A lower bound from overlapping impurity models for a 10-site piece of the triangular lattice in the Hubbard model

The sites, with one orbital each, lie on a triangular grid:

   1       2
 3   4   5   6
   7   8
     9  10

The 16 nearest-neighbour bonds are 3–4–5–6, 7–8–9–10, 1–3, 1–4, 2–5, 2–6, 3–7, 4–7, 4–8, 5–8, 7–9 and 8–10. The Hamiltonian is H = −t Σ hᵢⱼ + U Σ nᵢ↑nᵢ↓, where hᵢⱼ = Σσ (c†ᵢσ cⱼσ + h.c.) hops along a bond. Here t = 1 and U = 6, so energies are in units of t.

We bound E₀, the lowest energy of this finite lattice model with 11 electrons, by writing H as small impurity models plus free electrons.

Bounds are rounded outwards (lower ones down, upper ones up). Gaps and their percentages come from the printed numbers.

The one-electron levels are −3.666, −1.958, −1.732, 0 (twice), 1 (twice), 1.529, 1.732 and 2.095, so 11 free electrons leave an open shell, with one in the two orbitals at 1. The best determinant found, with Sᶻ = 3/2, gives 0.675 and a Lanczos vector of spin 1/2 over 52,920 determinants gives E₀ ≤ −0.639. The difference, 1.314, serves as the correlation energy.

Let P be the spin-summed density matrix of free electrons at a temperature τ. For τ = 1, the best of seven tried for single sites, the chemical potential is 0.52 and the occupations, each rounded from its full value, are 1.97, 1.85, 1.81, 1.25 (×2), 0.76 (×2), 0.53, 0.46 and 0.34. In P, site i is tied to just one other orbital, its bath fᵢ ∝ Σ Pᵢⱼcⱼ over j ≠ i. Since 6n↑n↓ = 3(n − 1)² + 3(n − 1), we take from H, for each site, the two-orbital piece 3(nᵢ − 1)² − vΣσ(c†ᵢσfᵢσ + h.c.) + a(nᵢ − 1) + b(Σσ f†ᵢσfᵢσ − 1), with fᵢ normalized. What remains has no interaction, and the lowest energies of all the parts add up to a lower bound, although the fᵢ overlap. A piece's lowest energy is taken over all electron numbers. Below, fᵢ is row i of 100P, rounded and without its smallest entries, for the first of the equivalent sites; v, a and b are tuned; and the slack is the piece's mean in the symmetry-averaged trial state less its bound.

sites | fᵢ ∝ | v | a | b | energy ≥ | slack
1, 10 | 35c₃ + 32c₄ − 9c₇ − 7c₈ − 4c₅ − 3c₉ | 0.55 | −1.76 | −0.26 | −0.4401 | 0.145
2, 6 | 37c₆ + 34c₅ − 5c₄ − 5c₈ | 0.59 | −1.71 | −0.28 | −0.4812 | 0.140
3, 9 | 35c₁ + 32c₇ + 29c₄ − 10c₈ − 7c₅ − 4c₉ − 3c₁₀ | 0.63 | −1.61 | −0.32 | −0.5271 | 0.169
4, 8 | 32c₁ + 31c₅ + 29c₃ + 28c₈ + 26c₇ − 10c₉ − 7c₁₀ − 5c₂ − 5c₆ | 0.83 | −1.35 | −0.49 | −0.7742 | 0.196
5 | 34c₂ + 34c₆ + 31c₄ + 31c₈ − 8c₇ − 7c₃ − 7c₉ − 4c₁ − 4c₁₀ | 0.88 | −1.47 | −0.46 | −0.8612 | 0.230
7 | 32c₃ + 32c₉ + 26c₄ + 26c₈ − 9c₁ − 9c₁₀ − 8c₅ | 0.73 | −1.58 | −0.35 | −0.6572 | 0.206

The 10 pieces add up to at least −5.9636. H's one-body matrix less theirs has eigenvalues e = 0.800, 1.963, 1.998, 2.003, 2.006, 2.007, 2.012, 2.060, 2.130 and 2.440, and the remainder is Σ e(n − 1) over those orbitals, plus (U/2)(11 − 10) = 3. With 11 electrons Σ e(n − 1) is at least 0.128, so E₀ ≥ 3 + 0.128 − 5.9636 = −2.8356. The 10 pieces' slacks add up to 1.736, which is 79% of the 2.1966 between this and the upper bound.

With P unrounded, τ sets how far the baths reach. A piece can also be a bond with its baths (orthogonalized to it and each other), any one-body terms and tuned shares of U. Each bound is found and verified in about 0.2 s for sites and 1.0 s for bonds, and gaps are shares of the correlation energy.

τ | neighbours' share of Σ Pᵢⱼ², i ≠ j | E₀ ≥ from 10 sites | gap | E₀ ≥ from 16 bonds | gap
0.1 | 77% | −4.328 | 281% | −2.222 | 120%
0.2 | 78% | −4.274 | 277% | −2.205 | 119%
0.3 | 81% | −4.087 | 262% | −2.159 | 116%
0.5 | 88% | −3.578 | 224% | −2.064 | 108%
0.7 | 92% | −3.123 | 189% | −2.020 | 105%
1 | 96% | −2.736 | 160% | −1.987 | 103%
2 | 99% | −2.816 | 166% | −1.961 | 101%

Without baths, the bounds and gaps are −7.663 (535%) for sites, −6.175 (421%) for bonds, −3.023 (181%) for triples and −1.907 (96%) for connected sets of four. At best, −1.907 ≤ E₀ ≤ −0.639. At other U, the best of those temperatures give:

U | best determinant | E₀ ≤ | τ | E₀ ≥ from sites | gap | τ | E₀ ≥ from bonds | gap
0.5 | −12.2241 | −12.2553 | 0.2 | −12.4090 | 493% | 0.1 | −12.3146 | 190%
1 | −10.744 | −10.868 | 0.2 | −11.226 | 289% | 0.2 | −11.029 | 130%
2 | −7.813 | −8.302 | 1 | −9.041 | 151% | 0.5 | −8.720 | 85%
4 | −2.739 | −3.993 | 1 | −5.514 | 121% | 0.7 | −4.952 | 76%
8 | 3.260 | 2.147 | 2 | −0.332 | 223% | 2 | 0.641 | 135%